Bazley's matrices for the lowest Dᵉ state of two particles of masses 4/3 and 1 around a charge 2

In the continuum, with a fixed nucleus, in units of 1/2 bohr and 4 hartree,
H = 3p₁²/8 + p₂²/2 − 1/r₁ − 1/r₂ + 1/(2r₁₂).
Bound E, the bottom of the spectrum with L = 2 and even parity.

Final and intermediate bounds are rounded outwards (lower ones down, upper ones up), with their coefficients rounded in the safe direction. Gaps come from the printed bounds.

1. No repulsion. The lowest Dᵉ levels Eₖ are −13/18 (1s3d), −67/96 (1s4d), −103/150 (1s5d) and −49/72 (1s6d), with the continuum at −2/3, so E ≥ −0.72223. The radial functions, before normalizing, are
1s of particle 1: e^(−4r/3); 3d of particle 2: r²e^(−r/3); 4d of particle 2: (12r² − r³)e^(−r/4); 5d of particle 2: (525r² − 70r³ + 2r⁴)e^(−r/5).

2. The matrix B of r₁₂. With x < y the two radii, r₁₂'s Legendre series contains (x²/(3y) + y)P₀. Call the radial integrals Dₖ. For example, particle 1's 1s cloud, spherically averaged, lies at a mean distance r + 9/(16r) − (9/(16r) + 3/8)e^(−8r/3) from a point at radius r.
B₁₁ = D₀ ≈ 10.5625
B₁₂ = D₀ ≈ −3.36794
B₂₂ = D₀ ≈ 21.0352
B₁₃ = D₀ ≈ −1.31863
B₂₃ = D₀ ≈ −6.16484
B₃₃ = D₀ ≈ 34.5225

3. Projecting the repulsion. On any span of these states, 1/(2r₁₂) ≥ B⁻¹/2 by Cauchy–Schwarz, while states outside it keep at least the next bare level. With 1s3d alone, B₁₁ ≤ 10.563 gives E ≥ min(−13/18 + 1/(2·10.563), −67/96) = −67/96 ≥ −0.69792.
For more states, let M = 2B + diag(1/(Eₖ − e)). By Sylvester's law of inertia, the projected operator has as many levels below e as there are Eₖ < e, less the number of M's negative pivots. Each M below comes from the rounded B, and its pivots have the same signs with the exact B.
With 1s4d added, at e = −0.68667, above two bare levels, M ≈ [−7.0026, −6.73588; −6.73588, −46.8448] has pivots −7.00, −40.4. So E ≥ −0.68667, where the unprojected 1s5d stops it.
With 1s5d added, at e = −0.68067, above three bare levels, M ≈ [−2.9411, −6.73588, −2.63726; −6.73588, −15.9118, −12.32968; −2.63726, −12.32968, −97.7143] has pivots −2.94, −0.48, −13.8. So E ≥ −0.68067.

4. A trial state. Couple the orbitals e^(−8r) (s) and r²e^(−r) (d), which have ⟨p²⟩ = 64 and 1, and ⟨1/r⟩ = 8 and 1/3.
The first has the potential 1/r − (1/r + 8)e^(−16r), which over the second's radial density (8r⁶/45)e^(−2r) gives F⁰ ≈ 1/3 − 0.00000063 − 0.0000017 ≈ 0.333331.
Multiplying the exponents by t gives ⟨H⟩ ≤ 24.5t² − 8.166667t, whose minimum at t ≈ 0.1667 proves E ≤ −0.68055.

Result: −0.68067 ≤ E ≤ −0.68055. Relative to the trial energy's rise above step 1, 0.04168, the gaps are 41.7% (one state), 14.7% (two states) and 0.29% (three states). Removing the outer particle within this sector takes between 0.05553 and 0.05602 hartrees.

Second case. With a fixed nucleus, in units of 1/3 bohr and 9 hartree,
H = 3p₁²/8 + p₂²/2 − 1/r₁ − 1/r₂ + 1/(3r₁₂).

1. No repulsion. As in the last case.

2. The matrix B of r₁₂. As in the last case.

3. Projecting the repulsion. On any span of these states, 1/(3r₁₂) ≥ B⁻¹/3 by Cauchy–Schwarz, while states outside it keep at least the next bare level. With 1s3d alone, B₁₁ ≤ 10.563 gives E ≥ min(−13/18 + 1/(3·10.563), −67/96) = −67/96 ≥ −0.69792.
For more states, let M = 3B + diag(1/(Eₖ − e)).
With 1s4d added, at e = −0.69168, above two bare levels, M ≈ [−1.0541, −10.10382; −10.10382, −97.2365] has pivots −1.05, −0.39. So E ≥ −0.69168.
With 1s5d added, at e = −0.69167, above two bare levels, M ≈ [−1.0433, −10.10382, −3.95589; −10.10382, −96.9798, −18.49452; −3.95589, −18.49452, 303.4343] has pivots −1.04, 0.87, −133. So E ≥ −0.69167.
Likewise, at e = −0.68073, above three bare levels, M ≈ [7.5866, −10.10382, −3.95589; −10.10382, 4.9210, −18.49452; −3.95589, −18.49452, −64.8772] has pivots 7.59, −8.54, −0.78, so the second Dᵉ level is at least −0.68073.

4. A trial state. Couple the orbitals e^(−6r) (s) and r²e^(−r) (d), which have ⟨p²⟩ = 36 and 1, and ⟨1/r⟩ = 6 and 1/3.
The first has the potential 1/r − (1/r + 6)e^(−12r), which over the second's radial density (8r⁶/45)e^(−2r) gives F⁰ ≈ 1/3 − 0.0000028 − 0.0000073 ≈ 0.333323.
Multiplying the exponents by t gives ⟨H⟩ ≤ 14t² − 6.222225t, whose minimum at t ≈ 0.2222 proves E ≤ −0.69135.

Result: −0.69167 ≤ E ≤ −0.69135. Relative to the trial energy's rise above step 1, 0.03088, the gaps are 21.3% (one state), 1.1% (two states) and 1.0% (three states). Removing the outer particle within this sector takes between 0.2221 and 0.2251 hartrees.

Third case. With a fixed nucleus, in units of 1/4 bohr and 16 hartree,
H = 3p₁²/8 + p₂²/2 − 1/r₁ − 1/r₂ + 1/(4r₁₂).

1. No repulsion. As in the last case.

2. The matrix B of r₁₂. As in the last case.

3. Projecting the repulsion. On any span of these states, 1/(4r₁₂) ≥ B⁻¹/4 by Cauchy–Schwarz, while states outside it keep at least the next bare level. With 1s3d alone, B₁₁ ≤ 10.563 gives E ≥ min(−13/18 + 1/(4·10.563), −67/96) ≥ −0.69856.
For more states, let M = 4B + diag(1/(Eₖ − e)).
With 1s4d added, at e = −0.69851, above one bare level, M ≈ [0.0777, −13.47176; −13.47176, 1769.5341] has pivots 0.078, −566. So E ≥ −0.69851.
With 1s5d added, at e = −0.69844, above one bare level, M ≈ [0.2018, −13.47176, −5.27452; −13.47176, 1994.9688, −24.65936; −5.27452, −24.65936, 223.0277] has pivots 0.20, 1096, −44.4. So E ≥ −0.69844.
Likewise, at e = −0.68460, above three bare levels, M ≈ [15.6700, −13.47176, −5.27452; −13.47176, 9.0469, −24.65936; −5.27452, −24.65936, −345.7810] has pivots 15.7, −2.53, −11.3, so the second Dᵉ level is at least −0.68460.

4. A trial state. Couple the orbitals e^(−11r) (s) and r²e^(−2r) (d), which have ⟨p²⟩ = 121 and 4, and ⟨1/r⟩ = 11 and 2/3.
The first has the potential 1/r − (1/r + 11)e^(−22r), which over the second's radial density (1024r⁶/45)e^(−4r) gives F⁰ ≈ 2/3 − 0.0000088 − 0.0000224 ≈ 0.666635.
Multiplying the exponents by t gives ⟨H⟩ ≤ 47.375t² − 11.50000t, whose minimum at t ≈ 0.1214 proves E ≤ −0.69788.

Result: −0.69844 ≤ E ≤ −0.69788. Relative to the trial energy's rise above step 1, 0.02435, the gaps are 2.8% (one state), 2.6% (two states) and 2.3% (three states). Removing the outer particle within this sector takes between 0.4994 and 0.5084 hartrees.